H in a magnetic field of 0.6 and in a tube of radius 4, m = −1: a short moment bootstrap, with its complete proof

An electron moves at distance r from a charge 1 fixed at the origin, and at distance ρ from the z axis. A magnetic field of strength 0.6 is parallel to z. In the symmetric gauge, and with spin left out, it adds 0.6²/8 times the squared distance from the axis, and 0.6/2 times the angular momentum about it. A hard wall confines it to ρ ≤ 4. E is the lowest level with angular momentum −1 about the z axis. In atomic units
  H = −∇²/2 + V, with V = −1/r − 3/10 + 9ρ²/200.
A large variational calculation gives E ≈ −0.031323 (computed). The task is to bound E from below without a basis set, by a proof that can be checked by hand.

The configurations are 0 ≤ ρ ≤ r with ρ ≤ 4. The lowest state is unique and has no nodes beyond those that its symmetry forces, so it is χ times a function of r and ρ, where χ = x − iy. As ∇²χ = 0, ∇²(χf) = χΔf, where Δf = ∇²f + 2∇χ·∇f/χ. Then
  |∇r|² = 1, |∇ρ|² = 1, ∇r·∇ρ = ρ/r, Δr = 4/r, Δρ = 3/ρ.

Let ψ be the lowest state, ⟨X⟩ the mean of X with weight |ψ|², and g = ∇ ln(ψ/χ). For any function f, ⟨f(H − E)⟩ = 0, which after integrating by parts reads
  ⟨f|g|²/2 + f(V − E) − Δf/4⟩ = 0.
For any vector field Y, integrating by parts gives
  ⟨Y·g + div Y/2⟩ = 0,
where div includes the weight |χ|², so that div(h∇v) = ∇h·∇v + hΔv. Here Y and ∇f must stay bounded near the charges, have no jumps, and grow at most like a power, so that no boundary term is left. The bootstrap keeps a few of these identities, forgets that they come from a wave function, and allows any probability distribution of the configuration and of g that satisfies them. The bound is the lowest energy of any allowed distribution. An identity that this distribution already satisfies can't improve it alone. One that it violates may not either, if other distributions tie with it. To prove a bound, add the identities with multipliers, so that f and Y become sums. Completing the square in g gives
  ⟨f(V − E) − Δf/4 + div Y/2 − |Y|²/(2f)⟩ ≤ 0, provided that f ≥ 0.
So if the function in these brackets is nowhere negative with E₀ in place of E, then (E − E₀)⟨f⟩ ≥ 0, and E ≥ E₀. “Proved” means that this was verified rigorously for all configurations by Bernstein subdivision. Proved bounds are rounded outwards. Limits are for ε → 0⁺, and a vanishing probability can still add to a mean that is large there. The distributions are rounded, so they meet even the kept identities only to within about 3% of their terms.

Each round scans a list of 10 simple identities for single additions, taking each f with its matching Y. It also looks for groups, by adding all the identities up to some degree and, if they gain, dropping the least useful in turn. It sets aside additions that gain too little, are numerically doubtful, or would bring more than 6 new identities or 11 in all. Of the rest it keeps the one with the largest estimate of ln(old gap/new gap)/(n + 1), even if another has a better bound. Here n is the number of identities added, and the gap is to the computed E. Any other additions shown are picked afterwards, and only if their bounds are worse and don't nearly tie. The tests on the distributions also come afterwards, and play no part in the choice.

Start with (1) and (2):
  (1) f = 1: ⟨|g|²⟩/2 − ⟨1/r⟩ − 3/10 + 9⟨ρ²⟩/200 − E = 0.
  (2) Y = ∇r: ⟨∇r·g⟩ + 2⟨1/r⟩ = 0.
With f = 1 and Y = 0.5∇r, E ≥ −0.43 is proved.
The allowed distribution with the lowest energy is about this one (computed), which no wave function has:
  probability 0.75 at r = 1/ε, ρ = 0 (far away, along the axis), with g = −0.5∇r
  probability 0.25 at r = 1, ρ = 0 (along the axis), with g = −0.5∇r

Round 1. Some of the candidate identities, tested on this distribution with E = −0.43:
  (3) Y = ρ∇ρ: ⟨ρ∇ρ·g⟩ + 2 = 0.
    Here the left side is 0 + 2.00 ≈ 2.00.
  (4) f = r: ⟨r|g|²⟩/2 − ⟨1/r⟩ − 1 − 3⟨r⟩/10 + 9⟨rρ²⟩/200 − E⟨r⟩ = 0.
    Here the left side tends to +∞.
  (5) Y = r∇r: ⟨r∇r·g⟩ + 5/2 = 0.
    Here the left side tends to −∞.
Adding identities to those kept so far would give (computed):
  (3): E ≥ −0.12
  (4) and (5): no gain (meaning under about 1% of what is left to gain)
Keep (3). With f = 1 and Y = 0.5∇r + 0.2ρ∇ρ, E ≥ −0.126 is proved.
The allowed distribution with the lowest energy is about this one (computed), which no wave function has:
  probability 1 at r = 2.14, ρ = 2.14 (perpendicular to the axis), with g = −0.5∇r − 0.428∇ρ

Round 2. Some of the candidate identities, tested on this distribution with E = −0.126:
  (6) f = r²: ⟨r²|g|²⟩/2 − 5/2 − ⟨r⟩ − 3⟨r²⟩/10 + 9⟨r²ρ²⟩/200 − E⟨r²⟩ = 0.
    Here the left side is 1.97 − 2.50 − 2.14 − 1.37 + 0.94 + 0.58 ≈ −2.52.
  (7) Y = r²∇r: ⟨r²∇r·g⟩ + 3⟨r⟩ = 0.
    Here the left side is −4.25 + 6.42 ≈ 2.17.
  (8) Y = ρ²∇r: ⟨ρ²∇r·g⟩ + 3⟨ρ²/r⟩ = 0.
    Here the left side is −4.25 + 6.42 ≈ 2.17.
  (4) as above.
    Here the left side is 0.92 − 0.47 − 1.00 − 0.64 + 0.44 + 0.27 ≈ −0.48.
  (5) as above.
    Here the left side is −1.99 + 2.50 ≈ 0.51.
Adding identities to those kept so far would give (computed):
  (6) and (7): no gain
  (8): E ≥ −0.092
  (4) and (5): no gain
Keep (8). The optimum is near f = 1 and Y = (0.515 + 0.0158ρ²)∇r + 0.17ρ∇ρ.
The search goes on, and adds identities in one more round. A short proof is then sought for each round in turn, from the last back, and this is the latest round that gives one. The best bound proved along the way, by Bernstein subdivision, is E ≥ −0.08, with f = 1 + 0.232r and Y = (0.623 + 0.2r + 0.003ρ²)∇r + (0.063ρ + 0.07rρ)∇ρ.

No short proof is found for E₀ = −0.1, so settle for E₀ = −0.107. Try larger and larger scales for the multipliers, rounding them to whole numbers one at a time and optimizing the rest again. The shortest proof found has f = 60 and Y = (31 + ρ²)∇r + 10ρ∇ρ. Then
  Δf = 0
  div Y = 124/r + 40 + 6ρ²/r
  |Y|² = (31 + ρ²)² + 20ρ²(31 + ρ²)/r + 100ρ²
  U = f(V − E₀) − Δf/4 + div Y/2 = 2/r + 8.42 + 3ρ²/r + 2.7ρ²
No term of f is negative, so it remains to show that 2fU ≥ |Y|². Multiply by D = 25r, which is positive:
  2DU = 100 + 421r + 150ρ² + 135rρ²
  D|Y|² = 24025r + 15500ρ² + 4050rρ² + 500ρ⁴ + 25rρ⁴
  N = D(2fU − |Y|²) = 6000 + 1235r − 6500ρ² + 4050rρ² − 500ρ⁴ − 25rρ⁴
Put r = 4v + w and ρ = 4v, with 0 ≤ v ≤ 1 and w ≥ 0. Then
  N = 6000 + 4940v + 1235w − 104000v² + 259200v³ + 64800v²w − 128000v⁴ − 25600v⁵ − 6400v⁴w
Rounding each coefficient down gives N ≥ 10Q, where
  Q = 600 + 494v + 123w − 10400v² + 25900v³ + 6480v²w − 12800v⁴ − 2560v⁵ − 640v⁴w
    = 10960v⁴(1 − v) + 640v²w(1 − v²) + 600(1 − v)⁴ + 2800v(1 − v)⁵ + 2800v⁴(1 − v)² + 94v + 123w + 300v³ + 5840v²w + 840v⁴
In the final forms, every term is a product of squares and of factors that are nonnegative in the allowed ranges, so N ≥ 0 everywhere, and E ≥ −0.107.